# A lower bound from separate bonds, with squares for the couplings between them: 7 electrons in 6 orbitals of the methylperoxyl radical

The methylperoxyl radical (CH₃O₂, SMILES CO[O], with its heavy atoms numbered from the left). Bond lengths in Å: O2–O3 1.30; C–H4, C–H6 1.09. We keep 7 electrons in 6 atom-centred combinations of ROHF/6-31G orbitals of the doublet, and freeze the other 18. They are 1 = sp(C→H4), 2 = s(H4), 3 = p(O2), 4 = p(O3), 5 = sp(C→H6), 6 = s(H6). Only the Coulomb integrals (pp|qq) and the larger exchange integrals (pq|pq) are kept, and the mean field of the others is included in h. Off-diagonal elements of h that are smaller than 20 millihartree are dropped.

H = Σ h_pq E_pq + ½ Σ (pq|rs) (E_pq E_rs − δ_qr E_ps), where E_pq = a†_p↑ a_q↑ + a†_p↓ a_q↓. It is defined by these rounded integrals, in units of 10 millihartree, with h_pq = h_qp and (pq|rs) = (qp|rs) = (rs|pq). Any others are zero.
h11 = −290, h22 = −217, h33 = −285, h44 = −224, h55 = −291, h66 = −221, h12 = −40, h15 = −6, h16 = −5, h25 = −5, h26 = −7, h34 = −12, h35 = −9, h36 = 2, h56 = −40
(11|11) = 79, (11|22) = 49, (11|33) = 33, (11|44) = 21, (11|55) = 65, (11|66) = 37, (22|22) = 82, (22|33) = 25, (22|44) = 16, (22|55) = 37, (22|66) = 26, (33|33) = 80, (33|44) = 36, (33|55) = 33, (33|66) = 24, (44|44) = 83, (44|55) = 22, (44|66) = 20, (55|55) = 79, (55|66) = 49, (66|66) = 82
(15|15) = 7

Proved bounds are rounded outwards, the gaps between them come from the printed numbers, and a number after “at most” is rounded up. Means, estimates and other approximate numbers below are rounded one at a time, so a list of them can miss its exact total in the last digit, and one that shows as zero may just be small. The bounds and gains that are used to compare choices come from unrounded coefficients, so a proof with rounded ones can differ from them. Choices that are combined are tuned again together, so their gains do not simply add.

The aim is to bound the lowest energy E of 7 electrons from below, while solving nothing larger than two orbitals. Write E12 for E_pq with p = 1 and q = 2, n1 = E11, T12 = E12 + E21, d1 = n1 (n1 − 1)/2 for double occupation, and |X|² = X†X.

An exchange integral K = (pq|pq) contributes −½ K n_p n_q − 2K S_p·S_q + K P_pq to H, where S_p is the spin in orbital p and P_pq = (E_pq² + E_qp²)/2 moves a pair. Between fragments, count its first term as part of the Coulomb repulsion.

## Choosing the fragments

Keep together pairs of orbitals that form bonds in the Hartree–Fock state, and give each fragment the number of electrons that it has there, rounded:
A: orbitals 1 and 2, joined by h12 = −40, with two electrons
B: orbital 3, with two electrons
C: orbital 4, with one electron
F: orbitals 5 and 6, joined by h56 = −40, with two electrons
Solving each bond in the mean field of the rest gives occupations near m = (1.1, 0.9, 2, 1, 1.1, 0.9). The potential that these put on each orbital from the other fragments is (187.95, 130.1, 152.7, 151.7, 188.95, 132.1). Measure each fragment's excess of electrons Q, and each bond's dipole D, from them:
QA = n1 + n2 − 2, QB = n3 − 2, QC = n4 − 1, QF = n5 + n6 − 2
DA = (n1 − n2)/2 − 0.1, DF = (n5 − n6)/2 − 0.1

Then, with the mean field's double counting as the constant,
H = −553.835 + HA + HB + HC + HF + W − 6 T15 − 5 T16 − 5 T25 − 7 T26 − 12 T34 − 9 T35 + 2 T36 − 14 S1·S5 + 7 P15
HA = −102.05 n1 − 86.9 n2 + 79 d1 + 82 d2 + 49 n1 n2 − 40 T12
HB = −132.3 n3 + 80 d3
HC = −72.3 n4 + 83 d4
HF = −102.05 n5 − 88.9 n6 + 79 d5 + 82 d6 + 49 n5 n6 − 40 T56
W = 29 QA QB + 18.5 QA QC + 40.375 QA QF + 17.75 QA DF + 36 QB QC + 28.5 QB QF + 8 QB DA + 9 QB DF + 21 QC QF + 5 QC DA + 2 QC DF + 17.75 QF DA + 13.5 DA DF

## A trial state

Each bond's lowest singlet comes from a 3 × 3 matrix. With the electrons created in the order of their orbitals, up before down, the fragments' states are close to
φA = 49|20⟩ + 50|↑↓⟩ − 50|↓↑⟩ + 35|02⟩, with ⟨HA⟩ ≈ −206.88 and ⟨DA²⟩ ≈ 0.40
φB = |2⟩, with ⟨HB⟩ ≈ −184.60
φC = |↑⟩, with ⟨HC⟩ ≈ −72.30
φF = 48|20⟩ + 50|↑↓⟩ − 50|↓↑⟩ + 36|02⟩, with ⟨HF⟩ ≈ −208.62 and ⟨DF²⟩ ≈ 0.41
From the unrounded means, their product Φ has an energy of about −1226.23. Mixing in a little of what the couplings do to it, in amounts that are tuned numerically with the whole of H, gives
ψ = (1 − 0.06 DA DF + 0.02 E25 + 0.02 E26 + 0.35 E43 + 0.09 E53 + 0.02 E61 + 0.02 E62 − 0.03 E63) Φ
and summing exactly over its determinants shows that E ≤ −1232.04.

## A first bound

Each T lies between −2 and 2, so the hops between fragments contribute at least −92. Each P_pq − 2 S_p·S_q is at least −1, as its two parts act on different occupations, so the exchange contributes at least −7. W has only cross terms, and since 2xy ≥ −x² − y², it becomes a sum of squares once enough of each Q² and D² is added. What is added is subtracted from that fragment's Hamiltonian. The amounts are tuned numerically. A Q² costs nothing so long as the fragment still prefers its own number of electrons, but a D² costs its mean value, so the tuning keeps those small.

Completing squares exactly, with the last Q eliminated, confirms that
W + 49.7 QA² + 43.2 QB² + 15.6 QC² + 49.2 QF² + 9.3 DA² + 9.8 DF² ≥ 0.
Subtract from each fragment's Hamiltonian all the terms that were added for it to complete squares, and also μQ, with μ = −5, which changes nothing as the Q add up to zero. Its lowest levels with each number of electrons, rounded down, are then these.

| fragment | 0 | 1 | 2 | 3 | 4 |
| --- | --- | --- | --- | --- | --- |
| A | −208.90 | −192.15 | −210.74 | −192.87 | −209.80 |
| B | −182.80 | −180.50 | −184.60 | none | none |
| C | −20.60 | −72.30 | −72.20 | none | none |
| F | −206.90 | −192.62 | −212.69 | −195.30 | −211.80 |

Adding the lowest of each gives E ≥ −553.835 − 92 − 7 − 210.74 − 184.6 − 72.3 − 212.69 = −1333.165.

The lower bound is at most 101.13 below the upper bound. Evaluating each nonnegative part in ψ shows where that slack lies.

| part | slack |
| --- | --- |
| the bound on the hops | 82.29 |
| the bound on the exchange | 7.01 |
| the quadratic form | 10.76 |
| fragment A, above its lowest level | 0.19 |
| fragment B, above its lowest level | 0.49 |
| fragment C, above its lowest level | 0.01 |
| fragment F, above its lowest level | 0.38 |

## What to improve

The couplings lower the energy from Φ to ψ by only about 5.81, as they act at second order, while this bound pays for them at first order. The cure is to use squares whose large part gives zero on Φ.

For the hops, it may help to use each bond's bonding and antibonding orbitals, which are nearly full and nearly empty unless the bond is stretched. Name them after the bond, with a star for antibonding. Before normalizing, simple ones are
A = (1, 1) and A* = (1, −1) on orbitals 1 and 2, with ⟨nA*⟩ ≈ 0.03 in φA
F = (1, 1) and F* = (1, −1) on orbitals 5 and 6, with ⟨nF*⟩ ≈ 0.02 in φF
Between the normalized orbitals, the hops are
−11.5 T(A, F) + 0.5 T(A, F*) + 0.5 T(A*, F) − 1.5 T(A*, F*) − 12 T(3, 4) − (7/√2) T(3, F) − (11/√2) T(3, F*)

With the best coefficients, better squares would gain this much (computed, not proved).

| better squares for | gain |
| --- | --- |
| the hops as they stand | 51.36 |
| the hops in terms of bonding and antibonding orbitals | 79.05 |
| the exchange | 5.55 |
| the dipoles | 7.36 |

Combined with the exchange and the dipoles, the two ways of treating the hops would gain about 67.90 and 94.04 in all, when tuned together. Treat the hops in terms of bonding and antibonding orbitals, the exchange and the dipoles.

Besides rounding, two things can make a proof fall short: its tuning leaves safety margins, and it doesn't split a coupling between two fragments if either unrounded part would be under a fifth of it.

## Squares for the hops that Pauli's principle blocks

A hop τ T between two nearly full orbitals p and q can hardly act. Summing over spin, |α a_p† − τ a_q†|²/α = τ T_pq + α (2 − n_p) + (τ²/α)(2 − n_q), in which both new terms nearly vanish on Φ. Between two nearly empty orbitals, use |α a_p + τ a_q|²/α in the same way. With α tuned, and rounding up,
−11.5 T(A, F) + 12.1(2 − nA) + 10.93(2 − nF) ≥ 0
−1.5 T(A*, F*) + 1.8 nA* + 1.25 nF* ≥ 0
−(7/√2) T(3, F) + 3.54(2 − n3) + 6.94(2 − nF) ≥ 0

## Squares for the charge transfer

Let [Q > 0] and [Q < 0] project on too many and too few electrons in the fragment of orbital p. Removing an electron from p either starts from Q > 0 or ends at Q < 0, so, summing over spin,
|α a_p [Q > 0] + τ a_q|²/α + |α′ a_p† [Q < 0] − τ a_q†|²/α′ = τ T_pq + α n_p [Q > 0] + (τ²/α) n_q + α′ (2 − n_p) [Q < 0] + (τ²/α′)(2 − n_q).
The terms with α and α′ act only on ionized fragments, whose levels have room to come down. A hop's coefficient can be split into a part τ for each of its ends, to use the room in both fragments. With tuned values, and rounding up,
0.5 T(A, F*) + 0.9 nA [QA > 0] + 0.28 nF* + 4.9(2 − nA) [QA < 0] + 0.06(2 − nF*) ≥ 0
0.5 T(A*, F) + 3.9 nA* [QA > 0] + 0.07 nF + (2 − nA*) [QA < 0] + 0.25(2 − nF) ≥ 0
−12 T(3, 4) + 25.3(2 − n3) [QB < 0] + 5.7(2 − n4) ≥ 0
−(11/√2) T(3, F*) + 34 nF* [QF > 0] + 1.78 n3 + 16.5(2 − nF*) [QF < 0] + 3.67(2 − n3) ≥ 0

## Squares for the exchange

The spin S_p of one orbital in a bond turns the bond's singlet into its triplet. So does the anti-Hermitian spin current S_pq − S_qp, where S_pq = ½ a_p† σ a_q with σ the Pauli matrices. A combination Y of the two annihilates the singlet if, apart from its sign, the current's coefficient is the covalent amplitude divided by the sum of the ionic ones. Rounding that gives
Y1 = S1 − 0.6(S12 − S21)

For a spin S_r in another fragment, summing over components, |α Y_p + ½ τ S_r|²/α = τ S_p·S_r + α |Y_p|² + (τ²/4α) S_r², and α can grow until an excited level of p's fragment comes down to its ground state. With tuned values, and rounding up,
−14 S1·S5 + 35|Y1|² + 1.4 S5² ≥ 0

Removing a pair from orbital p, with b_p = a_p↓ a_p↑, either starts from Q > 0 in its fragment or ends at Q < −1. With brackets for the projectors on these, and e_p = 1 − n_p + d_p for an empty orbital, the squares |α b_p [Q > 0] + τ b_q|²/α + |α′ b_p† [Q < −1] + τ b_q†|²/α′ give, after rounding up,
7 P15 + 27.1 d1 [QA > 0] + 1.81 d5 + 45 e1 [QA < −1] + 1.09 e5 ≥ 0

## Squares for the dispersion

Give half of each product of two dipoles to each of its bonds. The terms of W with a dipole are then Σ D V, where the fields are
VA = 8 QB + 5 QC + 17.75 QF + 6.75 DF
VF = 17.75 QA + 9 QB + 2 QC + 6.75 DA
D doesn't vanish on a bond's state φ, but the anti-Hermitian current E_pq − E_qp excites φ in nearly the same way. So R = D + y (E_pq − E_qp) nearly annihilates it, when y minimizes the length of Rφ:
RA = DA − 0.41(E12 − E21), with ⟨|RA|²⟩ ≈ 0.002 in φA
RF = DF − 0.41(E56 − E65), with ⟨|RF|²⟩ ≈ 0.001 in φF
The current drops out of the cross term of the square w |R + V/2w|² = w |R|² + D V + V²/4w, because it commutes with V. That replaces D V by −V²/4w, a polarization energy, and subtracts w |R|² from the bond's Hamiltonian. So w can grow until that brings one of the bond's other levels down to φ. Tuning all the coefficients together gives w = 26.5 for A and w = 27.2 for F. What is left of W is its terms with two Q, which we call W′.

## The improved bound

Completing squares exactly, with the last Q eliminated, confirms that
W′ − VA²/106 − VF²/108.8 + 30.8 QA² + 20.7 QB² + 16.5 QC² + 21.6 QF² + 1.1 DA² + DF² ≥ 0.
Subtract from each fragment's Hamiltonian all the terms that were added for it to complete squares, and also μQ, with μ = −0.5, which changes nothing as the Q add up to zero. Its lowest levels with each number of electrons, rounded down, are then these.

| fragment | 0 | 1 | 2 | 3 | 4 |
| --- | --- | --- | --- | --- | --- |
| A | −205.48 | −206.38 | −208.01 | −207.29 | −183.68 |
| B | −148.82 | −187.79 | −188.16 | none | none |
| C | −28.40 | −78.00 | −77.60 | none | none |
| F | −158.14 | −210.97 | −211.38 | −210.86 | −183.60 |

Adding the lowest of each gives E ≥ −553.835 − 208.01 − 188.16 − 78 − 211.38 = −1239.385.

The lower bound is at most 7.35 below the upper bound. Evaluating each nonnegative part in ψ shows where that slack lies.

| part | slack |
| --- | --- |
| the squares for T(A, F) | 0.47 |
| the squares for T(A, F*) | 0.10 |
| the squares for T(A*, F) | 0.11 |
| the squares for T(A*, F*) | 0.11 |
| the squares for T(3, 4) | 0.73 |
| the squares for T(3, F) | 0.67 |
| the squares for T(3, F*) | 2.02 |
| the squares for S1·S5 | 0.63 |
| the squares for P15 | 0.67 |
| the square with RA | 0.15 |
| the square with RF | 0.15 |
| the quadratic form | 0.73 |
| fragment A, above its lowest level | 0.30 |
| fragment B, above its lowest level | 0.04 |
| fragment C, above its lowest level | 0.04 |
| fragment F, above its lowest level | 0.42 |
| rounding of the total and of the rows above | 0.01 |

## Result

So, rounding outwards, −1239.39 ≤ E ≤ −1232.04 is proved for this Hamiltonian. The window is 7.35 wide (about 74 millihartree). Diagonalizing in floating point gives E ≈ −1232.42, which isn't part of the proof.

# The same method for 7 electrons in 6 orbitals of the methylperoxyl radical with its C–H6 bond stretched to 1.30 Å

The methylperoxyl radical (CH₃O₂, SMILES CO[O], with its heavy atoms numbered from the left), with its C–H6 bond stretched from 1.09 to 1.30 Å. Bond lengths in Å: C–H4 1.09. We keep 7 electrons in 6 atom-centred combinations of ROHF/6-31G orbitals of the doublet, and freeze the other 18. They are 1 = sp(C→H4), 2 = s(H4), 3 = p(O2), 4 = p(O3), 5 = sp(C→H6), 6 = s(H6). Only the Coulomb integrals (pp|qq) and the larger exchange integrals (pq|pq) are kept, and the mean field of the others is included in h. Off-diagonal elements of h that are smaller than 20 millihartree are dropped.

H = Σ h_pq E_pq + ½ Σ (pq|rs) (E_pq E_rs − δ_qr E_ps), where E_pq = a†_p↑ a_q↑ + a†_p↓ a_q↓. It is defined by these rounded integrals, in units of 10 millihartree, with h_pq = h_qp and (pq|rs) = (qp|rs) = (rs|pq). Any others are zero.
h11 = −285, h22 = −215, h33 = −283, h44 = −223, h55 = −283, h66 = −212, h12 = −41, h15 = −6, h16 = −4, h25 = −4, h26 = −5, h34 = −12, h35 = −9, h56 = −29
(11|11) = 80, (11|22) = 49, (11|33) = 33, (11|44) = 21, (11|55) = 63, (11|66) = 34, (22|22) = 82, (22|33) = 25, (22|44) = 16, (22|55) = 37, (22|66) = 24, (33|33) = 80, (33|44) = 36, (33|55) = 33, (33|66) = 23, (44|44) = 83, (44|55) = 22, (44|66) = 19, (55|55) = 75, (55|66) = 44, (66|66) = 77
(15|15) = 7

The aim is to bound the lowest energy E of 7 electrons from below, while solving nothing larger than two orbitals.

## Choosing the fragments

Keep together pairs of orbitals that form bonds in the Hartree–Fock state, and give each fragment the number of electrons that it has there, rounded:
A: orbitals 1 and 2, joined by h12 = −41, with two electrons
B: orbital 3, with two electrons
C: orbital 4, with one electron
F: orbitals 5 and 6, joined by h56 = −29, with two electrons
Solving each bond in the mean field of the rest gives occupations near m = (1.1, 0.9, 2, 1, 1.1, 0.9). The potential that these put on each orbital from the other fragments is (183.05, 128.3, 151.8, 150.8, 186.75, 124). Measure each fragment's excess of electrons Q, and each bond's dipole D, from them:
QA = n1 + n2 − 2, QB = n3 − 2, QC = n4 − 1, QF = n5 + n6 − 2
DA = (n1 − n2)/2 − 0.1, DF = (n5 − n6)/2 − 0.1

Then, with the mean field's double counting as the constant,
H = −544.125 + HA + HB + HC + HF + W − 6 T15 − 4 T16 − 4 T25 − 5 T26 − 12 T34 − 9 T35 − 14 S1·S5 + 7 P15
HA = −101.95 n1 − 86.7 n2 + 80 d1 + 82 d2 + 49 n1 n2 − 41 T12
HB = −131.2 n3 + 80 d3
HC = −72.2 n4 + 83 d4
HF = −96.25 n5 − 88 n6 + 75 d5 + 77 d6 + 44 n5 n6 − 29 T56
W = 29 QA QB + 18.5 QA QC + 38.625 QA QF + 19.25 QA DF + 36 QB QC + 28 QB QF + 8 QB DA + 10 QB DF + 20.5 QC QF + 5 QC DA + 3 QC DF + 16.25 QF DA + 12.5 DA DF

## A trial state

Each bond's lowest singlet comes from a 3 × 3 matrix. With the electrons created in the order of their orbitals, up before down, the fragments' states are close to
φA = 49|20⟩ + 50|↑↓⟩ − 50|↓↑⟩ + 35|02⟩, with ⟨HA⟩ ≈ −208.27 and ⟨DA²⟩ ≈ 0.40
φB = |2⟩, with ⟨HB⟩ ≈ −182.40
φC = |↑⟩, with ⟨HC⟩ ≈ −72.20
φF = 43|20⟩ + 50|↑↓⟩ − 50|↓↑⟩ + 34|02⟩, with ⟨HF⟩ ≈ −184.83 and ⟨DF²⟩ ≈ 0.37
From the unrounded means, their product Φ has an energy of about −1191.83. Mixing in a little of what the couplings do to it, in amounts that are tuned numerically with the whole of H, gives
ψ = (1 − 0.06 DA DF + 0.02 E15 + 0.01 E25 + 0.01 E26 + 0.36 E43 + 0.03 E51 + 0.02 E52 + 0.1 E53 + 0.02 E61 + 0.02 E62 − 0.02 E63) Φ
and summing exactly over its determinants shows that E ≤ −1197.53.

## A first bound

Each T lies between −2 and 2, so the hops between fragments contribute at least −80. Each P_pq − 2 S_p·S_q is at least −1, as its two parts act on different occupations, so the exchange contributes at least −7.

Completing squares exactly, with the last Q eliminated, confirms that
W + 47.5 QA² + 40.2 QB² + 20.6 QC² + 41.7 QF² + 8.9 DA² + 10.1 DF² ≥ 0.
Subtract from each fragment's Hamiltonian all the terms that were added for it to complete squares, and also μQ, with μ = −10, which changes nothing as the Q add up to zero. Its lowest levels with each number of electrons, rounded down, are then these.

| fragment | 0 | 1 | 2 | 3 | 4 |
| --- | --- | --- | --- | --- | --- |
| A | −210.09 | −195.69 | −211.96 | −185.52 | −189.39 |
| B | −180.80 | −181.40 | −182.40 | none | none |
| C | −30.60 | −72.20 | −72.00 | none | none |
| F | −186.91 | −175.62 | −188.73 | −176.00 | −187.41 |

Adding the lowest of each gives E ≥ −544.125 − 80 − 7 − 211.96 − 182.4 − 72.2 − 188.73 = −1286.415.

The lower bound is at most 88.89 below the upper bound.

| part | slack |
| --- | --- |
| the bound on the hops | 70.67 |
| the bound on the exchange | 7.00 |
| the quadratic form | 10.54 |
| fragment A, above its lowest level | 0.15 |
| fragment B, above its lowest level | 0.13 |
| fragment C, above its lowest level | 0.02 |
| fragment F, above its lowest level | 0.37 |
| rounding of the total and of the rows above | 0.01 |

## What to improve

The couplings lower the energy from Φ to ψ by only about 5.70, as they act at second order, while this bound pays for them at first order.

For the hops, it may help to use each bond's bonding and antibonding orbitals, which are nearly full and nearly empty unless the bond is stretched. Before normalizing, simple ones are
A = (1, 1) and A* = (1, −1) on orbitals 1 and 2, with ⟨nA*⟩ ≈ 0.03 in φA
F = (1, 1) and F* = (1, −1) on orbitals 5 and 6, with ⟨nF*⟩ ≈ 0.04 in φF
Between the normalized orbitals, the hops are
−9.5 T(A, F) − 0.5 T(A, F*) − 0.5 T(A*, F) − 1.5 T(A*, F*) − 12 T(3, 4) − (9/√2) T(3, F) − (9/√2) T(3, F*)

With the best coefficients, better squares would gain this much (computed, not proved).

| better squares for | gain |
| --- | --- |
| the hops as they stand | 45.49 |
| the hops in terms of bonding and antibonding orbitals | 66.36 |
| the exchange | 5.49 |
| the dipoles | 7.12 |

Combined with the exchange and the dipoles, the two ways of treating the hops would gain about 61.13 and 80.90 in all, when tuned together. Treat the hops in terms of bonding and antibonding orbitals, the exchange and the dipoles.

## Squares for the hops that Pauli's principle blocks

With α tuned, and rounding up,
−9.5 T(A, F) + 12.7(2 − nA) + 7.11(2 − nF) ≥ 0
−1.5 T(A*, F*) + 2.4 nA* + 0.94 nF* ≥ 0
−(9/√2) T(3, F) + 5.34(2 − n3) + 7.59(2 − nF) ≥ 0

## Squares for the charge transfer

With tuned values, and rounding up,
−0.5 T(A, F*) + 1.1 nA [QA > 0] + 0.23 nF* + 4.5(2 − nA) [QA < 0] + 0.06(2 − nF*) ≥ 0
−0.5 T(A*, F) + 3.7 nA* [QA > 0] + 0.07 nF + 1.2(2 − nA*) [QA < 0] + 0.21(2 − nF) ≥ 0
−12 T(3, 4) + 24.2(2 − n3) [QB < 0] + 5.96(2 − n4) ≥ 0
−(9/√2) T(3, F*) + 20.3 nF* [QF > 0] + 2 n3 + 15.4(2 − nF*) [QF < 0] + 2.63(2 − n3) ≥ 0

## Squares for the exchange

The spin S_p of one orbital in a bond turns the bond's singlet into its triplet. So does the anti-Hermitian spin current S_pq − S_qp, where S_pq = ½ a_p† σ a_q with σ the Pauli matrices. A combination Y of the two annihilates the singlet if, apart from its sign, the current's coefficient is the covalent amplitude divided by the sum of the ionic ones. Rounding that gives
Y1 = S1 − 0.6(S12 − S21)

With tuned values, and rounding up,
−14 S1·S5 + 36|Y1|² + 1.37 S5² ≥ 0

Removing a pair from orbital p, with b_p = a_p↓ a_p↑, either starts from Q > 0 in its fragment or ends at Q < −1. With brackets for the projectors on these, and e_p = 1 − n_p + d_p for an empty orbital, the squares |α b_p [Q > 0] + τ b_q|²/α + |α′ b_p† [Q < −1] + τ b_q†|²/α′ give
7 P15 + 25.3 d1 [QA > 0] + 1.94 d5 + 42 e1 [QA < −1] + 1.17 e5 ≥ 0

## Squares for the dispersion

The terms of W with a dipole are then Σ D V, where the fields are
VA = 8 QB + 5 QC + 16.25 QF + 6.25 DF
VF = 19.25 QA + 10 QB + 3 QC + 6.25 DA
D doesn't vanish on a bond's state φ, but the anti-Hermitian current E_pq − E_qp excites φ in nearly the same way. So R = D + y (E_pq − E_qp) nearly annihilates it, when y minimizes the length of Rφ:
RA = DA − 0.41(E12 − E21), with ⟨|RA|²⟩ ≈ 0.002 in φA
RF = DF − 0.38(E56 − E65), with ⟨|RF|²⟩ ≈ 0.001 in φF
Tuning all the coefficients together gives w = 25.6 for A and w = 27.2 for F.

## The improved bound

Completing squares exactly, with the last Q eliminated, confirms that
W′ − VA²/102.4 − VF²/108.8 + 32.4 QA² + 21.3 QB² + 15.8 QC² + 18.8 QF² + 1.2 DA² + 0.9 DF² ≥ 0.
Subtract from each fragment's Hamiltonian all the terms that were added for it to complete squares, and also μQ, with μ = 0.6, which changes nothing as the Q add up to zero. Its lowest levels with each number of electrons, rounded down, are then these.

| fragment | 0 | 1 | 2 | 3 | 4 |
| --- | --- | --- | --- | --- | --- |
| A | −207.47 | −208.56 | −209.42 | −208.73 | −190.07 |
| B | −148.34 | −186.07 | −186.40 | none | none |
| C | −27.12 | −78.16 | −77.80 | none | none |
| F | −136.20 | −187.27 | −187.63 | −187.12 | −162.21 |

Adding the lowest of each gives E ≥ −544.125 − 209.42 − 186.4 − 78.16 − 187.63 = −1205.735.

The lower bound is at most 8.21 below the upper bound.

| part | slack |
| --- | --- |
| the squares for T(A, F) | 0.59 |
| the squares for T(A, F*) | 0.12 |
| the squares for T(A*, F) | 0.15 |
| the squares for T(A*, F*) | 0.11 |
| the squares for T(3, 4) | 0.76 |
| the squares for T(3, F) | 1.01 |
| the squares for T(3, F*) | 2.53 |
| the squares for S1·S5 | 0.64 |
| the squares for P15 | 0.62 |
| the square with RA | 0.12 |
| the square with RF | 0.15 |
| the quadratic form | 0.72 |
| fragment A, above its lowest level | 0.24 |
| fragment B, above its lowest level | 0.04 |
| fragment C, above its lowest level | 0.04 |
| fragment F, above its lowest level | 0.35 |
| rounding of the total and of the rows above | 0.02 |

## Result

So, rounding outwards, −1205.74 ≤ E ≤ −1197.53 is proved for this Hamiltonian. The window is 8.21 wide (about 82 millihartree). Diagonalizing in floating point gives E ≈ −1197.93, which isn't part of the proof.